Two electrons in a lattice of five wells, in one dimension

Two electrons (ħ = m = 1) move in the continuum between hard walls at x = ±10, in the potential v(x) = −0.5 cos(πx/2). They have the softened Coulomb repulsion w(r) = 1/√(r² + 0.0625). E is the lowest singlet, and E′ the lowest triplet.

Bounds, including those on w, one-electron levels and Onsager's cost, are rounded outwards (lower ones down, upper ones up). Gaps come from the printed numbers.

The lowest one-electron levels are:
orbital | free wavenumber | energy to first order in v | certified at least
1 | (1/20)π | 0.012 + 0 | −0.086
2 | (1/10)π | 0.049 + 0 | −0.060
3 | (3/20)π | 0.111 + 0 | −0.022
4 | (1/5)π | 0.197 + 0 | 0.017
5 | (1/4)π | 0.308 − 0.250 | 0.035
Dropping w gives E ≥ −2 × 0.086 = −0.172, and w ≥ w(20) ≥ 0.049 raises that to −0.123.

Onsager: w is positive definite, so the two electrons with countercharges 0.1 and 0.1 at −5.25 and 5.25 have energy ≥ 0, self-terms included. In place of their repulsion, v gains 0.1w(|x + 5.25|) + 0.1w(|x − 5.25|), at a cost of ½(2 + 0.1² + 0.1²)w(0) + 0.01w(10.5) ≤ 4.041. The new levels give E ≥ −2 × 0.023 − 4.041 = −4.087, worse than dropping w.

A preliminary trial state gives E ≤ −0.02. Bazley's inequality w ≥ P[P(w + c)⁻¹P]⁻¹P − c holds for any projection P and shift c > 0. If P keeps the orbital products with energy under the cutoff −0.02 + c, all others stay at or above −0.02, and a finite matrix gives the bound. For the orbitals (1,1) alone, ⟨w⟩ ≈ 0.620 would become 1/3.2001 − 0.05 ≈ 0.262 at c = 0.05. The cutoff 0.03 keeps twelve singlets and gives −0.029. The final trial state's main configurations in the first eight orbitals have these uncertified weights.
orbitals | energy | in that matrix's lowest state | in the final trial state
(2,2) | −2 × 0.060 = −0.120 | 0.4159 | 0.4157
(1,3) | −0.086 − 0.022 = −0.108 | 0.2677 | 0.2684
(1,1) | −2 × 0.086 = −0.172 | 0.2563 | 0.2539
(2,4) | −0.060 + 0.017 = −0.043 | 0.0303 | 0.0312
(3,3) | −2 × 0.022 = −0.044 | 0.0206 | 0.0211
(1,5) | −0.086 + 0.035 = −0.051 | 0.0092 | 0.0096
all others | – | under 0.0005 | 0.0001

Rayleigh–Ritz gives upper bounds, and gaps are relative to w's effect, 0.144.
c | cutoff | states | lower | upper | gap | time
0.05 | 0.03 | 12 | −0.02839 | −0.02804 | 0.24% | 40 ms
1 | 0.98 | 32 | −0.028134 | −0.028114 | 0.014% | 50 ms
3 | 2.98 | 92 | −0.0281308 | −0.0281297 | 0.00076% | 50 ms
At the fixed cutoff 0.98, c = 0.05 gives −0.0281867, c = 0.5 gives −0.0281441, c = 1 gives −0.0281339 and c = 1.1 gives only the omitted states' 0.98 − 1.1 = −0.12. Altogether −0.0281308 ≤ E ≤ −0.0281297.

The same method encloses the other state.
state | bound without w | main orbitals and weight | lower | upper | minus E
lowest triplet | −0.146 | (1,2), 69% | −0.0281184 | −0.0281174 | [0.0000113, 0.0000134]

Other repulsions give:
w | E | E′ − E (≥ 0 by Lieb–Mattis)
0.1/√(r² + 0.0625) | [−0.13619, −0.13617] | [0.00569, 0.00572]
0.25/√(r² + 0.0625) | [−0.11126, −0.11125] | [0.00127, 0.00129]
0.5/√(r² + 0.0625) | [−0.08015, −0.08014] | [0.00019, 0.00021]
1.5/√(r² + 0.0625) | [0.01786, 0.01787] | [0, 0.00002]